The best order of 7 unequal ions on a ring

7 classical particles move on a circle of radius 1: 2 of kind A (charge q = 1), 3 of kind B (charge q = 6) and 2 of kind C (charge q = 9). A pair at chord distance r adds qq′/r. Find the order in the ground state, and enclose its energy E₀.

Bounds, including the cost of other orders, are rounded outwards (lower ones down, upper ones up), and the closest rival's energy down and its slack up. Percentages come from the printed bounds.

Clusters first. Each pair is best off diametrically opposite, which gives AA 1 × 0.5, AB 6 × 3, AC 4 × 4.5, BB 3 × 18, BC 6 × 27, CC 1 × 40.5. So E₀ ≥ 293. The sum of a triple's three such pair energies has the minimum (certified as below) AAB 7.158 (×3), AAC 10.305 (×2), ABB 26.110 (×6), ABC 37.140 (×12), ACC 52.820 (×2), BBB 62.354 (×1), BBC 82.851 (×6), BCC 108.713 (×3). Each pair lies in 5 triples, and dividing the total by 5 gives E₀ ≥ 327.13. The 35 clusters of 4, divided by 10, give 355.27. The 21 clusters of 5, divided by 10, give 379.57.

In a fixed cyclic order a pair's angle θ stays between 0 and 2π, and with r = 2 sin(θ/2) its energy has a second derivative of at least (1/8)qq′. Under shifts δ with Σqδ = 0, the pairs' Taylor terms ½ × (1/8)qq′(δ − δ′)² add up to (19/8)Σqδ², as Σq = 38. So trial angles with net torques G (per radian) bound their whole order by E ≥ E_trial − Σ (2/19)G²/q. Take ABBBCAC at 0, 37.5, 96.2, 155.3, 223.8, 269.7, 315.6 degrees. For each later particle, a row gives the distance, the pair energy and the torque on that particle, each calculated from the angles.
A₁ | 0.643, 9.33302, 13.747 | 1.489, 4.03057, 1.808 | 1.954, 3.07107, 0.336 | 1.856, 4.84999, −0.975 | 1.418, 0.70526, −0.351 | 0.756, 11.90978, −14.592
B₂ | 0.98, 36.72395, 32.654 | 1.713, 21.02148, 6.34 | 1.997, 27.04086, −0.744 | 1.796, 3.34065, −0.818 | 1.311, 41.19621, −23.737
B₃ | 0.986, 36.49762, 32.189 | 1.795, 30.09167, 7.403 | 1.997, 3.00483, 0.085 | 1.883, 28.67854, −5.134
B₄ | 1.126, 47.97399, 35.23 | 1.681, 3.56902, 1.15 | 1.971, 27.40396, 2.379
C₅ | 0.78, 11.5406, 13.627 | 1.436, 56.39676, 27.326
A₆ | 0.78, 11.5406, 13.627
particle | G | slack
A₁ | 0.027 | 7.7×10⁻⁵
B₂ | 0.052 | 4.7×10⁻⁵
B₃ | −0.081 | 0.00012
B₄ | 0.106 | 0.00020
C₅ | −0.039 | 1.8×10⁻⁵
A₆ | 0.066 | 0.00046
C₇ | −0.131 | 0.00020
The rows' pair energies sum to 33.89969 + 129.32315 + 98.27266 + 78.94697 + 67.93736 + 11.5406. The minimum for ABBBCAC is therefore in [419.9193, 419.9205].

trial for ABBBCAC | lower | upper | gap/E₀
equal spacing | 375 | 433 | 14%
equilibrium rounded to 5° | 417.5 | 420.3 | 0.67%
equilibrium rounded to 1° | 419.81 | 419.94 | 0.031%
equilibrium rounded to 0.1° | 419.9193 | 419.9205 | 0.00029%
Measured from the final upper bound, the cluster bounds leave 30%, 22%, 15% and 9.6%.

The closest rival, ABBCABC, taken at 0, 37.6, 96.6, 164.9, 209.5, 247.4, 315.5, has the torques 0.032, −0.116, 0.081, −0.081, 0.114, −0.137, 0.107, so it can't go below its energy less its slack, 420.0109 − 0.0024 = 420.0085. Certifying all 18 orders (up to rotation and reflection) at their equilibria, in interval arithmetic, took 0.03 s. The table has the lowest 14 and the highest two.
rank | order | spacings, each to the nearest degree | E, at least
1 | ABBBCAC | 38, 59, 59, 68, 46, 46, 44 | 419.92033
2 | ABBCABC | 38, 59, 68, 45, 38, 68, 44 | 420.0107
3 | ABACBBC | 37, 37, 44, 68, 60, 68, 44 | 420.025
4 | ABBCBAC | 37, 59, 68, 68, 38, 44, 44 | 420.026
5 | ABBACBC | 38, 59, 38, 44, 69, 69, 44 | 420.063
6 | ABBCACB | 36, 59, 68, 46, 46, 68, 37 | 420.192
7 | ABCABCB | 37, 68, 45, 38, 68, 68, 37 | 420.254
8 | ABBBACC | 38, 59, 59, 38, 45, 78, 45 | 420.268
9 | AACBBBC | 19, 43, 68, 59, 59, 68, 43 | 420.343
10 | ABABCBC | 37, 36, 36, 68, 69, 69, 44 | 420.350
11 | ABBABCC | 38, 58, 36, 36, 68, 79, 45 | 420.566
12 | ABABBCC | 37, 36, 36, 59, 69, 79, 44 | 420.609
13 | AABCBBC | 18, 35, 68, 69, 60, 68, 42 | 420.682
14 | AABBCBC | 18, 35, 59, 68, 69, 69, 42 | 420.765
17 | AABCBCB | 18, 35, 68, 69, 69, 68, 35 | 421.17
18 | AABBCCB | 18, 34, 58, 69, 79, 68, 34 | 421.47
The first equilibrium's energy is at most 419.92034. So 419.92033 ≤ E₀ ≤ 419.92034, and the ground state is ABBBCAC. Any inequivalent order costs at least 0.090 more, about 0.021% of E₀.